Energy bounds for the spin-1 XX–Heisenberg chain with Fibonacci bonds

An infinite chain has spins Sₙ of length 1 (ħ = 1). A bond of type A adds 0.25 (SˣₙSˣₙ₊₁ + SʸₙSʸₙ₊₁) to H, and one of type B adds Sₙ·Sₙ₊₁. The letters are those of the infinite word that A → AB, B → A generates. Bound the ground-state energy per site, e.

Bounds are rounded outwards (lower ones down, upper ones up). Gaps come from the printed bounds.

The word begins ABAABABAABAABABAABABAABA. The letter counts transform by [[1, 1], [1, 0]], with leading eigenvalue (1 + √5)/2, so A and B have frequencies (−1 + √5)/2 and (3 − √5)/2. Counting longer words in the substituted ones gives theirs likewise. Share each term equally among the windows of three spins that hold it. H is the sum of the windows' operators, so e is at least the mean of their lowest levels.

bonds | frequency | operator | lowest level
AA | −2 + √5 | 0.125 (Sˣ₁Sˣ₂ + Sʸ₁Sʸ₂) + 0.125 (Sˣ₂Sˣ₃ + Sʸ₂Sʸ₃) | −√6/8 ≈ −0.3062
AB | (3 − √5)/2 | 0.125 (Sˣ₁Sˣ₂ + Sʸ₁Sʸ₂) + 0.5 S₂·S₃ | −1.0388
BA | (3 − √5)/2 | 0.5 S₁·S₂ + 0.125 (Sˣ₂Sˣ₃ + Sʸ₂Sʸ₃) | −1.0388

So e ≥ −0.8659.

On four spins equal shares give −0.8570. Shares may depend on the word, if they still add up along the chain. These optimized and rounded ones do better:

bonds | frequency | operator | lowest level
AAB | −2 + √5 | 0.02 (Sˣ₁Sˣ₂ + Sʸ₁Sʸ₂) + 0.2 (Sˣ₂Sˣ₃ + Sʸ₂Sʸ₃) + 0.38 S₃·S₄ | −0.8827
ABA | (3 − √5)/2 | 0.04 (Sˣ₁Sˣ₂ + Sʸ₁Sʸ₂) + 0.24 S₂·S₃ + 0.05 (Sˣ₃Sˣ₄ + Sʸ₃Sʸ₄) | −0.5108
BAA | −2 + √5 | 0.38 S₁·S₂ + 0.18 (Sˣ₂Sˣ₃ + Sʸ₂Sʸ₃) + 0.01 (Sˣ₃Sˣ₄ + Sʸ₃Sʸ₄) | −0.8566
BAB | (7 − 3√5)/2 | 0.38 S₁·S₂ + 0.16 (Sˣ₂Sˣ₃ + Sʸ₂Sʸ₃) + 0.38 S₃·S₄ | −1.5493

So e ≥ −0.8318.

On five spins equal shares give −0.8421. These optimized and rounded ones do better:

bonds | frequency | operator | lowest level
AABA | −2 + √5 | 0.2 (Sˣ₂Sˣ₃ + Sʸ₂Sʸ₃) + 0.5 S₃·S₄ + 0.05 (Sˣ₄Sˣ₅ + Sʸ₄Sʸ₅) | −1.1117
ABAA | −2 + √5 | 0.05 (Sˣ₁Sˣ₂ + Sʸ₁Sʸ₂) + 0.5 S₂·S₃ + 0.2 (Sˣ₃Sˣ₄ + Sʸ₃Sʸ₄) | −1.1117
ABAB | (7 − 3√5)/2 | 0.05 (Sˣ₁Sˣ₂ + Sʸ₁Sʸ₂) + 0.45 S₂·S₃ + 0.1 (Sˣ₃Sˣ₄ + Sʸ₃Sʸ₄) + 0.05 S₄·S₅ | −1.0290
BAAB | −2 + √5 | 0 | 0
BABA | (7 − 3√5)/2 | 0.05 S₁·S₂ + 0.05 (Sˣ₂Sˣ₃ + Sʸ₂Sʸ₃) + 0.45 S₃·S₄ + 0.05 (Sˣ₄Sˣ₅ + Sʸ₄Sʸ₅) | −1.0128

So e ≥ −0.8228.

From above, cut the chain into blocks in symmetrized ground states, so that cut bonds average to zero. For example, open blocks have ground energies −0.354 for A, −2.000 for B, −2.408 for AAB, −2.216 for ABA and −4.028 for BAB. Optimized cuts give e ≤ −0.763 for blocks of up to 2 spins, −0.790 for 4, −0.798 for 6, −0.803 for 8 and −0.803 for 10. With up to six, the main blocks are BAABA (33% of the spins), BAAB (28%) and ABAAB (21%). After 15 substitutions A and B become blocks of 1597 and 987 spins that tile the chain with the frequencies of A and B. On them, matrix-product states of bond dimension 16 have energies of at most −1289.95 and −798.19, so the mean energy over the mean length gives e ≤ −0.808.

In the optimized lower bounds below, each window may pass to the next any operator on their common spins, which can beat the shares printed above. A gap is the distance to −0.808, as a fraction of |e| ≈ 0.808.

spins | words | equal shares | gap | optimized | gap | time
3 | 3 | −0.8659 | 7.2% | −0.857 | 6.1% | 0.2 s
4 | 4 | −0.8570 | 6.1% | −0.8228 | 1.8% | 0.5 s
5 | 5 | −0.8421 | 4.2% | −0.819 | 1.4% | 4 s

Hence −0.819 ≤ e ≤ −0.808. The lower bound comes from the optimized windows of five spins in this table, by a separate certificate that is not printed.